Which of P, Q, G, T1 and T2 are needed: 8 electrons in 6 orbitals of the molecule H₃NOS (SMILES NSO) with its N–S bond stretched to 1.95 Å

The molecule H₃NOS (SMILES NSO), with its N–S bond stretched from 1.68 to 1.95 Å. Bond lengths in Å: S–O 1.65. We keep 8 electrons in 6 localized RHF/cc-pVDZ orbitals, and freeze the other 26. Filled in the mean field: 1 = σ(S–O), 2 = σ(N–S), 3 = sp(N), 4 = p(S). Empty: 5 = σ*(N–S), 6 = σ*(S–O).

H = Σ h_pq E_pq + ½ Σ (pq|rs)(E_pq E_rs − δ_qr E_ps), where E_pq = a_p†a_q + b_p†b_q, and a and b annihilate up and down electrons. Our bounds are for this finite model, defined by these rounded integrals, with h_pq = h_qp, (pq|rs) = (qp|rs) = (rs|pq) and all others zero. Repulsion integrals under 8 were replaced by their mean field. All energies are in millihartree.
h11 = −3449, h22 = −3435, h33 = −3030, h44 = −2798, h55 = −2893, h66 = −2585, h12 = −44, h13 = −10, h14 = −1, h15 = 60, h16 = −129, h23 = −185, h25 = −72, h26 = −47, h34 = 5, h35 = −75, h36 = 12, h56 = 47
(11|11) = 754, (11|22) = 301, (11|33) = 227, (11|44) = 375, (11|55) = 338, (11|66) = 565, (22|22) = 585, (22|33) = 475, (22|44) = 357, (22|55) = 508, (22|66) = 328, (33|33) = 696, (33|44) = 242, (33|55) = 438, (33|66) = 241, (44|44) = 483, (44|55) = 372, (44|66) = 396, (55|55) = 488, (55|66) = 356, (66|66) = 503
(14|14) = 14, (15|15) = 11, (16|16) = 145, (23|23) = 33, (24|24) = 16, (25|25) = 146, (26|26) = 11, (35|35) = 25, (36|36) = 12, (45|45) = 20, (46|46) = 23, (56|56) = 21
(11|13) = −17, (11|15) = 18, (11|16) = −120, (11|23) = 17, (11|25) = −68, (11|26) = 15, (11|36) = 29, (11|56) = −38, (22|15) = −20, (22|16) = 49, (22|23) = 27, (22|25) = 72, (22|35) = 20, (22|36) = −15, (33|15) = −15, (33|16) = 18, (33|23) = 30, (33|25) = 154, (33|26) = 9, (33|35) = 8, (33|36) = −61, (44|15) = −8, (44|16) = 65, (44|25) = −81, (44|35) = 14, (44|36) = 17, (55|15) = −15, (55|16) = 43, (55|23) = 18, (55|25) = 45, (55|35) = 15, (55|36) = −13, (66|15) = 10, (66|16) = −44, (66|23) = 9, (66|25) = −70, (66|35) = 9, (66|36) = 24, (66|56) = −16
(12|25) = −8, (12|56) = −8, (13|16) = 13, (14|46) = 16, (15|16) = −21, (16|25) = −19, (16|56) = 14, (23|35) = 24, (23|56) = −10, (24|45) = −16, (25|36) = −29, (26|56) = −13

We want the energy E of the lowest singlet to within 0.07. In which order should the standard conditions be added, and which make others redundant? The variational 2-RDM (two-electron reduced density matrix) lower bound, or bootstrap, is a semidefinite program. Its unknowns are the one- and two-body moments (expectation values), and it minimizes ⟨H⟩ under conditions that the true state meets. The moments that it finds, the minimizer, need not be those of any state. They can be taken real, and averaged over spin rotations. They obey the sum rules ⟨N⟩ = 8, ⟨E_pq N⟩ = 8⟨E_pq⟩ and ⟨S²⟩ = 0, with ⟨b_p†a_q S₊⟩ = 0 since S₊ = Σ a_p†b_p annihilates a singlet. The usual conditions are ⟨O†O⟩ ≥ 0 for every O that removes two electrons (the P condition), adds two (Q) or moves one (G), and each splits into a singlet and a triplet block by the spin of O. We start with P alone. We leave aside doublet T2, which is by far the largest block. At each step we try several further conditions, and keep the cheapest that meets the target, or else the cheapest that gains at least three quarters as much as the best.

For orbital 1, say, α1 = a1†a1, β1 = b1†b1, α1′ = 1 − α1, n1 = E11, m1 = 2 − n1, S1 is its spin, and z1 and s1 project on zero and single occupation. A configuration lists the number of electrons in each orbital. The upper bound comes from a trial state, here the lowest singlet eigenvector, at −15162.787. Its main configurations, with their weights rounded down, are 222200 96.7%, 202220 1.8%, 022202 0.73%, 211211 0.22%, 220220 0.07%, 222002 0.06%. Numbers are computed in floating point unless they are called proved. Proved bounds are rounded outwards. Unproved energies and gains can be off by 1 in their last digit, as we round them so that they add up. Working uses the printed numbers, an expectation value given without working uses the unrounded moments, and a 0 may be a small number rounded.

Step 1. P alone gives −20460.289, which leaves a gap of 5297.502. We show a few of the moments, rounded, in units of 10⁻³. We mostly pick ones that differ a lot from the trial state's, or that a test below depends on.
moment | meaning | trial state | minimizer
m1 | holes in σ(S–O) | 16 | −1961
m4 | holes in p(S) | 2 | 2000
z1 | σ(S–O) empty | 8 | −2957
m1m2 | holes in σ(S–O) times holes in σ(N–S) | 1 | 9243
S1·S2 | spin correlation of σ(S–O) and σ(N–S) | 0 | −1983
E32 | an electron from σ(N–S) to sp(N) | 7 | 1280
E52 | an electron from σ(N–S) to σ*(N–S) | −11 | 1359
Against the trial state, the minimizer changes the terms of H that move no electrons by −3504.65. Among the others, it saves most on moving an electron from σ(N–S) to σ*(N–S) (−1486.61).

To find the numbered tests, we scan thousands of simple inequalities at the minimizer, and pick a few that it breaks, favouring short ones with a large estimated gain.

(1) This tests a diagonal element of Q on σ(S–O), with u = a1†b1†.
⟨u†u⟩ = ⟨α1′β1′⟩ = −2957, which is impossible. The trial state gives 7.8.

(2) This tests a diagonal element of G on σ(S–O), with u = α1′.
⟨u†u⟩ = ⟨α1′⟩ = −980, which is impossible. The trial state gives 8.1.

Erdahl's T1 condition is ⟨O†O + OO†⟩ ≥ 0 for any sum O of products of three annihilators. The three-body terms cancel. T2 is like T1, but for products of a creator followed by two annihilators. Doublet or quartet limits O to that spin.
A condition's cost is its number of Lagrange multipliers: one for an equation or inequality, and r(r + 1)/2 for each spin block with r rows, which makes 2034 for P, Q and G. Its least eigenvalue is that of its matrix at the current minimizer, in the moments' units, with a row for each distinct product of operators. Its gain is the rise in the bound when we add it and solve again.
condition | cost | least eigenvalue | gain
singlet Q | 231 | −2991 | 4168.445
triplet Q | 120 | −1000 | 3266.465
singlet G | 666 | −11973 | 5261.423
triplet G | 666 | −5986 | 4570.520
doublet T1 | 2485 | −2995 | 4446.183
quartet T1 | 210 | −1000 | 2993.374
quartet T2 | 4095 | −5986 | 5268.178
We keep singlet Q, and the gap falls to 1129.057.

Step 2.
moment | meaning | trial state | minimizer
m2m3 | holes in σ(N–S) times holes in sp(N) | 3 | −2741
S1·S2 | spin correlation of σ(S–O) and σ(N–S) | 0 | 1028
S1·S4 | spin correlation of σ(S–O) and p(S) | 0 | −718
S3·S4 | spin correlation of sp(N) and p(S) | 0 | 1089
E52 | an electron from σ(N–S) to σ*(N–S) | −11 | 481
With K = n5 + n6 electrons excited, ⟨K(K − 1)⟩/⟨K⟩ would be 1 for double excitations alone. It is 1.02 in the trial state and 1.54 in the minimizer, whose excitations come in larger bunches.

(3) The spin of p(S) can couple to σ(S–O) only while that holds one electron, and S1·S4 is −¾ in a singlet and ¼ in a triplet. So S1·S4 ≥ −¾ s1.
⟨¾ s1 + S1·S4⟩ = ¾(−7) + (−718) ≈ −723, which is impossible. The trial state gives 0.4.

(4) This tests the amplitude for moving an electron from σ(N–S) to σ*(N–S) with the Q operators u = b2†b3† and v = b3†b5†.
⟨u†u⟩ = ⟨β2′β3′⟩ = −914, which is already impossible
⟨v†v⟩ = ⟨β3′β5′⟩ = ⟨β3′ − β3′β5⟩ = 9 − 86 = −77, which is already impossible
⟨u†v⟩ = ⟨b5†b2β3′⟩ = 241
For O = 2u − v, ⟨O†O⟩ = 4(−914) + (−77) − 4(241) = −4697, which is impossible. The trial state gives 1.1.

condition | cost | least eigenvalue | gain
triplet Q | 120 | −981 | 1100.041
singlet G | 666 | −2964 | 1120.063
triplet G | 666 | −993 | 865.227
doublet T1 | 2485 | −986 | 1097.574
quartet T1 | 210 | −1000 | 1065.137
quartet T2 | 4095 | −1486 | 1126.829
We keep triplet Q, and the gap falls to 29.016.

Step 3.
moment | meaning | trial state | minimizer
n6 | electrons in σ*(S–O) | 20 | 65
z1 | σ(S–O) empty | 8 | 18
m2n6 | holes in σ(N–S) times electrons in σ*(S–O) | 4 | 93
E52² | a pair from σ(N–S) to σ*(N–S) | −269 | −354
E52E63 | electrons from σ(N–S) to σ*(N–S) and from sp(N) to σ*(S–O) | 93 | 382
⟨K(K − 1)⟩/⟨K⟩ is 2.38, against 1.02 in the trial state.

(5) This tests the amplitude for moving a pair from σ(N–S) to σ*(N–S) with the G operators u = a2†a5, v = b5†b2 and w = b6†b3.
⟨u†u⟩ = ⟨α2′α5⟩ = 25
⟨v†v⟩ = ⟨β2β5′⟩ = ⟨1 − β2′ − β5 + β2′β5⟩ = 1000 − 26 − 29 + 25 = 970
⟨w†w⟩ = ⟨β3β6′⟩ = ⟨1 − β3′ − β6 + β3′β6⟩ = 1000 − 20 − 32 + 19 = 967
⟨u†v⟩ = ⟨a5†b5†b2a2⟩ = −177
⟨u†w⟩ = ⟨a5†b6†b3a2⟩ = 95
⟨v†w⟩ = ⟨−b2†b6†b5b3⟩ = −2
For O = 13u + 2v − w, ⟨O†O⟩ = 169(25) + 4(970) + 967 + 52(−177) − 26(95) − 4(−2) = −2594, which is impossible. The trial state gives 728.

(6) The spin of σ(S–O) can't pair fully with sp(N) and σ*(N–S) at once. They have spin j ≤ 1, and its product with a spin ½ is at least −(j + 1)/2. So S1·(S3 + S5) ≥ −s1.
⟨s1 + S1·S3 + S1·S5⟩ = −8 + (−1) + 0 = −9, which is impossible. The trial state gives 0.6.

condition | cost | least eigenvalue | gain
singlet G | 666 | −125 | 27.125
triplet G | 666 | −15 | 6.106
doublet T1 | 2485 | −58 | 22.871
quartet T1 | 210 | 0 | 0.000
quartet T2 | 4095 | −62 | 27.128
The last addition has cut the gain of quartet T1 from 1065.137 to 0.000. We keep singlet G, and the gap falls to 1.891.

Step 4. The unit is now 10⁻⁴.
moment | meaning | trial state | minimizer
z1 | σ(S–O) empty | 78 | 93
m1n5 | holes in σ(S–O) times electrons in σ*(N–S) | 20 | 201
m2n6 | holes in σ(N–S) times electrons in σ*(S–O) | 38 | 204
S1·S6 | spin correlation of σ(S–O) and σ*(S–O) | −3 | −27
E61² | a pair from σ(S–O) to σ*(S–O) | −1720 | −1848
Against the trial state, the minimizer changes the terms of H that move no electrons by +3.51. Among the others, it saves most on moving a pair from σ(S–O) to σ*(S–O) (−1.85), then an electron from σ(N–S) to σ*(N–S) (−0.83), then a pair from σ(N–S) to σ*(N–S) (−0.77).
⟨K(K − 1)⟩/⟨K⟩ is 1.59, against 1.02 in the trial state.

(7) This tests a diagonal element of T2 on σ(S–O) and σ*(S–O), with u = b1†a1a6, writing (u,v) for ⟨u†v + vu†⟩.
(u,u) = ⟨α1β1′α6 + α1′β1α6′⟩ = ⟨α1′ − α1′β1′ − α1′α6 + β1′α6⟩ = 79 − 93 − 78 + 60 = −32, which is impossible. The trial state gives 0.6.

(8) This tests the amplitude for moving an electron from σ(N–S) to σ*(N–S) with the T1 operators u = a1b5a6, v = a1b2a6 and w = a1a2b6.
(u,u) = ⟨α1β5α6 + α1′β5′α6′⟩ = ⟨α1′ − α1′β5 − α1′α6 + β5α6⟩ = 79 − 59 − 78 + 43 = −15, which is already impossible
(v,v) = ⟨α1β2α6 + α1′β2′α6′⟩ = ⟨α6 + α1′β2′ − α1′α6 − β2′α6⟩ = 107 + 21 − 78 − 57 = −7, which is already impossible
(w,w) = ⟨α1α2β6 + α1′α2′β6′⟩ = ⟨β6 + α1′α2′ − α1′β6 − α2′β6⟩ = 107 + 36 − 60 − 57 = 26
(u,v) = ⟨−b5†b2α1′ + b5†b2α6⟩ = −(−3) + 14 = 17
(u,w) = ⟨−a6†b5†b6a2⟩ = −13
(v,w) = ⟨−a2†b6†b2a6⟩ = 12
For O = 3u − 2v + w, (O,O) = 9(−15) + 4(−7) + 26 − 12(17) + 6(−13) − 4(12) = −467, which is impossible. The trial state gives 85.

condition | cost | least eigenvalue | gain
triplet G | 666 | −65 | 1.202
doublet T1 | 2485 | −63 | 1.302
quartet T1 | 210 | 1.4 | 0.000
quartet T2 | 4095 | −72 | 1.654
We keep doublet T1, and the gap falls to 0.589.

Step 5.
moment | meaning | trial state | minimizer
z4 | p(S) empty | 12 | 17
m1n5 | holes in σ(S–O) times electrons in σ*(N–S) | 20 | 113
n5n6 | electrons in σ*(N–S) times electrons in σ*(S–O) | 40 | 145
S4·S5 | spin correlation of p(S) and σ*(N–S) | 0 | 3
E52² | a pair from σ(N–S) to σ*(N–S) | −2691 | −2711
⟨K(K − 1)⟩/⟨K⟩ is 1.35, against 1.02 in the trial state.

(9) This tests a diagonal element of T2 on p(S) and σ*(N–S), with u = b4†a4b5.
(u,u) = ⟨α4β4′β5 + α4′β4β5′⟩ = ⟨α4′ − α4′β4′ − α4′β5 + β4′β5⟩ = 15 − 17 − 12 + 10 = −4, which is impossible. The trial state gives 0.

(10) The spin of p(S) can't pair fully with σ(N–S) and sp(N) at once. They have spin j ≤ 1. So S4·(S2 + S3) ≥ −s4.
⟨s4 + S2·S4 + S3·S4⟩ = −5 + 0 + (−3) = −8, which is impossible. The trial state gives 0.

condition | cost | least eigenvalue | gain
triplet G | 666 | −4.3 | 0.149
quartet T1 | 210 | 2.9 | 0.000
quartet T2 | 4095 | −8.8 | 0.386
We keep quartet T2, and the gap falls to 0.203.

We stop here, at our limit of five steps.

The bound falls short of the target.

T2′ extends T2 by letting each of its two squares add its own single annihilators, on any of the same orbitals, to O.
We are left with singlet P, triplet P, singlet Q, triplet Q, singlet G, doublet T1 and quartet T2, which cost 7948 and leave 0.203. For comparison, P, Q and G leave 0.689, and all nine blocks leave 0.201. Adding all of T2′ to those, at a cost of 30201, would leave 0.012.

For the conditions that we kept, the Lagrange multipliers write H as a constant plus terms with nonnegative expectation values (a sum-of-squares certificate, too long to print). Rounding them and the trial state, checking in exact arithmetic and rounding the result outwards proves −15162.991 ≤ E ≤ −15162.787.
Evaluating the certificate in the trial state shows where the remaining gap is, rounded so as to add up: 0.016 in singlet Q, 0.008 in triplet Q, 0.126 in singlet G, 0.011 in doublet T1 and 0.042 in quartet T2. The other conditions have under 0.001 each.